Certifying the spin gap of a C₈H₆ hydrocarbon with one triangle and one pentagon in the Hubbard model

The molecule is C₈H₆, with the SMILES C=CC1=C2C=CC=C21. Its eight carbons, numbered in that order, have one π orbital each, and the nine bonds are 1–2–…–8, 3–8 and 4–8. The Hamiltonian is H = −t Σ hᵢⱼ + U Σ nᵢ↑nᵢ↓, where hᵢⱼ = Σσ (c†ᵢσ cⱼσ + h.c.) hops along a bond. Here t = 1 and U = 3, so energies are in units of t.

For eight π electrons in this finite lattice model, E(S) is the lowest energy with total spin S. Which spin lies lowest, and by how much?

Bounds are rounded outwards (lower ones down, upper ones up). Gaps and percentages come from the rounded numbers.

The Hückel levels are −2.5374, −1.4142, −0.8493, −0.6180, 0.4891, 1.4142, 1.6180 and 1.8976, so eight free electrons close a shell below a gap of 1.1071. Atom by atom, the frontier orbitals are (0, 0, 0, 0.37, 0.60, 0, −0.60, −0.37) at −0.6180 and (0.64, −0.31, −0.49, 0.27, 0.08, −0.31, 0.08, 0.27) at 0.4891. The odd ring on atoms 3, 4 and 8 puts the graph outside Lieb's theorem. The table has the first four of the five possible spins.

S | multiplets | free electrons | E(S) ≤ (numerical eigenvector)
0 | 1,764 | −10.84 | −5.983
1 | 2,352 | −9.73 | −5.253
2 | 720 | −7.47 | −3.956
3 | 63 | −4.44 | −2.346

The trial states suggest Δ = E(1) − E(0) ≈ 0.730, but a positive lower bound on Δ needs a lower bound on E(1) above −5.983. We minimize ⟨H⟩ over moments for which ⟨A†B⟩ is a positive semidefinite matrix, and verify the dual solution in interval arithmetic. The sector enters as ⟨A†Z⟩ = 0 for Z = Σnᵢ − 8 and the total Sᶻ − S and S⁺, which annihilate a multiplet's top state. Moments are averaged over the symmetry (4↔8, 5↔7). Rung 0 draws A and B from 1, cᵢσ, nᵢ, nᵢ↑nᵢ↓, cᵢ↑cᵢ↓ and the spins Sᵢ, and each later rung adds a family, all together with adjoints, spin-rotated images and i ↔ j.

rung | added | moments | seconds | E(0) ≥ | E(1) ≥ | Δ ≥ | Δ ≤
0 | – | 136 and 246 | 0.2 | −10.563 | −9.572 | −3.589 | 5.310
1 | nᵢ↓cᵢ↑ on the 8 atoms | 188 and 350 | 0.3 | −6.633 | −6.031 | −0.048 | 1.380
2 | Sᶻᵢcⱼ↑ + S⁻ᵢcⱼ↓ on the 9 bonds | 372 and 738 | 1 | −6.202 | −5.632 | 0.351 | 0.949
3 | Sᶻᵢcₖ↑ + S⁻ᵢcₖ↓ on the 10 pairs i, k two bonds apart | 682 and 1457 | 5.3 | −6.094 | −5.549 | 0.434 | 0.841
4 | c†ⱼ↓cᵢ↑cᵢ↓ on the 9 bonds | 1040 and 2215 | 13 | −6.088 | −5.518 | 0.465 | 0.835
5 | nᵢcⱼ↑ on the 9 bonds | 1493 and 3140 | 29 | −6.049 | −5.455 | 0.528 | 0.796
6 | c†ᵢσ cⱼσ′ and cᵢσ cⱼσ′ on the 9 bonds | 1621 and 3502 | 40 | −6.049 | −5.450 | 0.533 | 0.796

Rung 2 is the first to prove Δ > 0, and the last bracket is 36% as wide as the expected gap. For the other spins, rung 1 without the condition on S⁺ gives E(S) ≥ −4.692 for all S ≥ 2. So the ground state is a singlet, and these bounds put every other spin at least 0.533 higher. Here the sectors are small enough for verified Cholesky factorizations of H − E. With the numerical eigenvectors they give −5.9836 ≤ E(0) ≤ −5.9835 and −5.2537 ≤ E(1) ≤ −5.2536, so 0.7298 ≤ Δ ≤ 0.7300. The differences of each rung's two lower bounds, 0.602, 0.570, 0.545, 0.570, 0.594 and 0.599 from rung 1 on, are only estimates. At rung 3, a rotation-invariant mixture with only ⟨S²⟩ ≥ 2 has 682 moments and gives E(1) ≥ −6.046, a loss of 0.497. Keeping Sᶻ = 1 but dropping the condition on S⁺ gives −5.553, a loss of 0.004.

Some uncertified moments at rung 6, beside the symmetry-averaged trial states', are:

moment | S = 0, optimum | S = 0, trial | S = 1, optimum | S = 1, trial
⟨Sᶻ₁⟩ | 0.000 | 0.000 | 0.311 | 0.290
⟨Sᶻ₂⟩ | 0.000 | 0.000 | 0.044 | −0.082
⟨Sᶻ₃⟩ | 0.000 | 0.000 | 0.136 | 0.223
⟨Sᶻ₄⟩ | 0.000 | 0.000 | 0.090 | 0.067
⟨Sᶻ₅⟩ | 0.000 | 0.000 | 0.114 | 0.242
⟨Sᶻ₆⟩ | 0.000 | 0.000 | 0.101 | −0.049
⟨h₁₂⟩ | 1.469 | 1.503 | 0.948 | 1.191
⟨h₂₃⟩ | 0.765 | 0.720 | 1.119 | 1.139
⟨h₃₄⟩ | 1.058 | 1.085 | 0.721 | 0.597
⟨h₄₅⟩ | 1.176 | 1.190 | 0.986 | 0.651
⟨h₄₈⟩ | 0.480 | 0.454 | 0.844 | 1.318
⟨h₅₆⟩ | 1.145 | 1.158 | 1.017 | 1.137
electrons per orbital at −1.4142 | 1.878 | 1.875 | 1.854 | 1.859
electrons per orbital at −0.8493 | 1.767 | 1.786 | 1.421 | 1.775
electrons per orbital at −0.6180 | 1.827 | 1.859 | 1.429 | 1.016
electrons per orbital at 0.4891 | 0.243 | 0.206 | 0.892 | 1.006

For other values of U the first rungs give these lower bounds on Δ.

U | E(0) ≤ | E(1) ≤ | difference | rung 1 | rung 2 | rung 3 | rung 4
1 | −8.934 | −7.960 | 0.974 | 0.796 | 0.899 | 0.927 | 0.940
2 | −7.314 | −6.458 | 0.856 | 0.347 | 0.616 | 0.679 | 0.711
4 | −4.937 | −4.358 | 0.579 | −0.333 | 0.155 | 0.249 | 0.277
8 | −2.739 | −2.479 | 0.260 | −0.611 | −0.066 | 0.031 | 0.048
16 | −1.414 | −1.289 | 0.125 | −0.423 | −0.049 | 0.025 | 0.031